Is the CCSD density matrix that of any state? Oxygen difluoride (OF₂) with O–F at 2.3 Å, (4e, 4o)

The model geometry is C2v, with these bond lengths in Å: each O–F 1.38. Angle: F1–O–F2 104°. From there O–F1 and O–F2 are set to 2.3 Å, the pieces moving rigidly. H is the Coulomb Hamiltonian of 4 electrons in the 4 natural orbitals of a ¹A₁ CASSCF/cc-pVDZ solution, with 11 inner orbitals (5 a₁, 1 a₂, 2 b₁, 3 b₂) kept full. This finite model is defined by its integrals in double precision, and its lower bounds say nothing about the continuum.

Orbitals (C2v labels; main atomic weights):
1 (b₂): σ(O–F); F 2p 51%, O 2p 48%
2 (a₁): σ(O–F); F 2p 51%, O 2p 49%
3 (a₁), 4 (b₂): σ*(O–F); O 2p 51%, F 2p 49%

The determinant Φ with occupations |2200⟩ lies at −273.0432 hartree. E is H's lowest singlet eigenvalue, in millihartree (mEh) from there, and −E will be called the correlation energy. Which positivity conditions do the CCSD moments break, and does that take the CCSD energy below E?

Energy bounds are rounded outwards (lower ones down, upper ones up), and the Hartree–Fock, MP2, CCSD and CCSD(T) energies towards E. The bounds' gaps, and the percentages that follow, come from the printed numbers.

⟨H⟩ is linear in the one- and two-electron density matrices (the moments), so its minimum under conditions that every state obeys is a lower bound, here certified in interval arithmetic. The minimizing moments are called the optimum. With annihilators a, occupations n = a†a and their total N, ⟨B†B⟩ ≥ 0 for any linear combination B of monomials aa (D), a†a† (Q) or a†a (G). For aaa (T1) or a†aa (T2), the three-electron terms cancel in ⟨B†B + BB†⟩ ≥ 0. The moments are spin-invariant, and obey the sum rules ⟨X(N − 4)⟩ = ⟨XS_z⟩ = 0 for X = 1 or a†a.

Full CI (12 ¹A₁ functions) gives a state Ψ with the leading weights |2200⟩ 0.348, |1111⟩ 0.230, |2020⟩ 0.165, |0202⟩ 0.144, |0022⟩ 0.108, |2002⟩ 0.0022. Ψ proves E ≤ −491.701 and is numerically exact, so a lower bound's gap to that is its own slack. MP2, CCSD (iterated from the CISD amplitudes) and CCSD(T) are floating-point values for the same H, on the restricted Hartree–Fock solution that Φ relaxes to. Its HOMO–LUMO gap is 0.21 hartree. In mEh from Φ, it lies at −16.844, MP2 at −287.660, CCSD at −522.356 and CCSD(T) at −522.226.

The CCSD moments are symmetrized matrix elements between its left (Λ) and right states. They obey the sum rules and give its energy, but since the two states differ, squares need not be positive. Like the optima, they are uncertified. In this selection, n with no arrow counts both spins, and S is an orbital's spin.
rounded mean of | Ψ | CCSD | DQG+T1+T2 | DQG
n₁ | 1.262 | 1.152 | 1.261 | 1.290
n₂ | 1.219 | 0.942 | 1.221 | 1.258
n₃ | 0.781 | 0.832 | 0.779 | 0.742
n₄ | 0.738 | 1.073 | 0.739 | 0.710
a†₃↑a†₃↓a₂↓a₂↑ | −0.365 | −0.033 | −0.364 | −0.365
a†₄↑a†₄↓a₁↓a₁↑ | −0.358 | −0.050 | −0.357 | −0.358
a†₄↑a†₄↓a₂↓a₂↑ | −0.043 | −0.441 | −0.045 | −0.119
S₁·S₂ | −0.135 | −0.238 | −0.138 | −0.166
S₁·S₃ | −0.092 | 0.088 | −0.092 | −0.055

An eigenvalue is the least value of a condition's mean square over B with coefficients of norm 1. For the CCSD moments:
condition | eigenvalue | its operator B
D | −0.24 | 0.49 a₂↓a₂↑ + 0.39 a₃↓a₂↑ − 0.39 a₃↑a₂↓ + 0.34 a₄↓a₄↑ + 0.33 a₃↓a₃↑ + …
Q | −0.25 | 0.54 a†₄↑a†₄↓ + 0.41 a†₁↑a†₄↓ − 0.41 a†₁↓a†₄↑ + 0.33 a†₂↑a†₂↓ + 0.27 a†₂↑a†₃↓ + …
G | −0.40 | 0.35 a†₁↑a₄↑ + 0.35 a†₁↓a₄↓ − 0.34 a†₂↑a₃↑ − 0.34 a†₂↓a₃↓ − 0.29 n₁↑ + …
T1 | −0.38 | 0.59 a₄↓a₄↑a₃↑ − 0.45 a₂↑a₁↓a₁↑ + 0.33 a₄↑a₃↑a₁↓ − 0.30 a₃↓a₃↑a₂↑ − 0.29 a₄↓a₃↑a₁↑ + …
T2 | −0.67 | 0.26 a†₁↑a₄↑a₃↑ + 0.25 a†₁↓a₄↓a₃↑ + 0.25 a†₃↓a₁↓a₁↑ + 0.25 a†₃↓a₃↑a₂↓ − 0.25 n₁↓a₃↑ + …

CCSD violates D, for example on orbitals 1 [σ(O–F)] and 3 [σ*(O–F)]. Take B₁ = a₁↓a₁↑ and B₂ = a₃↓a₃↑.
rounded mean of | Ψ | CCSD
B₁†B₁ = n₁↑n₁↓ | 0.516 | 0.415
B₂†B₂ = n₃↑n₃↓ | 0.276 | 0.250
B₁†B₂ = a†₁↑a†₁↓a₃↓a₃↑ | −0.043 | −0.549
In the last column the cross term's size exceeds the Cauchy–Schwarz limit √(0.415×0.250) = 0.322. For B = B₁ + B₂, ⟨B†B⟩ = 0.415 + 0.250 − 2×0.549 = −0.433, against 0.706 in Ψ.

CCSD violates Q, for example on orbitals 1 [σ(O–F)] and 3 [σ*(O–F)]. Take B₁ = a†₃↑a†₃↓ and B₂ = a†₁↑a†₁↓.
rounded mean of | Ψ | CCSD
B₁†B₁ = (1−n₃↑)(1−n₃↓) = 1 − n₃↑ − n₃↓ + n₃↑n₃↓ | 0.495 | 0.417
B₂†B₂ = (1−n₁↑)(1−n₁↓) = 1 − n₁↑ − n₁↓ + n₁↑n₁↓ | 0.254 | 0.263
B₁†B₂ = a₃↓a₃↑a†₁↑a†₁↓ = a†₁↑a†₁↓a₃↓a₃↑ | −0.043 | −0.549
In the last column the cross term's size exceeds the Cauchy–Schwarz limit √(0.417×0.263) = 0.331. For B = B₁ + B₂, ⟨B†B⟩ = 0.417 + 0.263 − 2×0.549 = −0.418, against 0.663 in Ψ.

CCSD violates G, for example on orbitals 1 [σ(O–F)] and 3 [σ*(O–F)]. Take B₁ = a†₃↓a₁↓ and B₂ = a†₁↑a₃↑.
rounded mean of | Ψ | CCSD
B₁†B₁ = n₁↓(1−n₃↓) = n₁↓ − n₁↓n₃↓ | 0.439 | 0.469
B₂†B₂ = (1−n₁↑)n₃↑ = n₃↑ − n₁↑n₃↑ | 0.198 | 0.309
B₁†B₂ = a†₁↓a₃↓a†₁↑a₃↑ = a†₁↑a†₁↓a₃↓a₃↑ | −0.043 | −0.549
In the last column the cross term's size exceeds the Cauchy–Schwarz limit √(0.469×0.309) = 0.381. For B = B₁ + B₂, ⟨B†B⟩ = 0.469 + 0.309 − 2×0.549 = −0.320, against 0.551 in Ψ.

CCSD violates T1, for example on orbitals 1 [σ(O–F)] and 3, 4 [σ*(O–F)]. Take B₁ = a₄↑a₁↓a₁↑ and B₂ = a₄↑a₃↓a₃↑ (braces are anticommutators).
rounded mean of | Ψ | CCSD
{B₁†, B₁} = n₁↑n₁↓n₄↑ + (1−n₁↑)(1−n₁↓)(1−n₄↑) = 1 − n₁↑ − n₁↓ − n₄↑ + n₁↑n₁↓ + n₁↑n₄↑ + n₁↓n₄↑ | 0.004 | 0.564
{B₂†, B₂} = n₃↑n₃↓n₄↑ + (1−n₃↑)(1−n₃↓)(1−n₄↑) | 0.456 | 0.105
{B₁†, B₂} = [n₄↑ + (1−n₄↑)]a†₁↑a†₁↓a₃↓a₃↑ = a†₁↑a†₁↓a₃↓a₃↑ | −0.043 | −0.549
For B = B₁ + B₂, the last column gives ⟨B†B + BB†⟩ = 0.564 + 0.105 − 2×0.549 = −0.429, against 0.374 in Ψ.

CCSD violates T2, for example on orbitals 1, 2 [σ(O–F)] and 3 [σ*(O–F)]. Take B₁ = a†₂↓a₁↓a₁↑ and B₂ = a†₂↓a₃↓a₃↑.
rounded mean of | Ψ | CCSD
{B₁†, B₁} = n₁↑n₁↓(1−n₂↓) + (1−n₁↑)(1−n₁↓)n₂↓ = n₂↓ + n₁↑n₁↓ − n₁↑n₂↓ − n₁↓n₂↓ | 0.314 | 0.567
{B₂†, B₂} = (1−n₂↓)n₃↑n₃↓ + n₂↓(1−n₃↑)(1−n₃↓) | 0.766 | 0.103
{B₁†, B₂} = [(1−n₂↓) + n₂↓]a†₁↑a†₁↓a₃↓a₃↑ = a†₁↑a†₁↓a₃↓a₃↑ | −0.043 | −0.549
In the last column the cross term's size exceeds the Cauchy–Schwarz limit √(0.567×0.103) = 0.242. For B = B₁ + B₂, ⟨B†B + BB†⟩ = 0.567 + 0.103 − 2×0.549 = −0.428, against 0.994 in Ψ.

The lower bounds L are:
conditions | L | gap over −E | seconds
DQ | −888.019 | 81% | 0.03
DQG | −495.831 | 0.84% | 0.07
DQG+T1 | −491.932 | 0.047% | 0.08
DQG+T1+T2 | −491.753 | 0.011% | 0.2
Each comes with an identity ⟨H⟩ − L = a sum of squares, which holds for any moments that obey the sum rules. Split by condition, the certificates found give, in mEh:
certificate | moments | D | Q | G | T1 | T2 | rounding | ⟨H⟩ − L
DQ | Ψ | 198.597 | 197.720 | – | – | – | 0.001 | 396.318
DQ | CCSD | 210.414 | 155.248 | – | – | – | 0.001 | 365.663
DQG | Ψ | 0.214 | 0.322 | 3.594 | – | – | 0.000 | 4.130
DQG | CCSD | 2.711 | 4.776 | −34.012 | – | – | 0.000 | −26.525
DQG+T1 | Ψ | 0.017 | 0.108 | 0.019 | 0.086 | – | 0.001 | 0.231
DQG+T1 | CCSD | −21.669 | −41.651 | −15.715 | 48.610 | – | 0.001 | −30.424
DQG+T1+T2 | Ψ | 0.003 | 0.003 | 0.014 | 0.003 | 0.028 | 0.001 | 0.052
DQG+T1+T2 | CCSD | −22.393 | −49.167 | −15.142 | 17.872 | 38.227 | 0.000 | −30.603

DQG already shows that CCSD is below E, and DQG+T1+T2 puts it at least 30.603 mEh below (about 6.2% of −E). The most negative term of the DQG certificate is from G. DQG already shows that CCSD(T) is below E, and DQG+T1+T2 puts it at least 30.473 mEh below (about 6.2% of −E). MP2 is at least 204.041 mEh above E (about 41% of −E).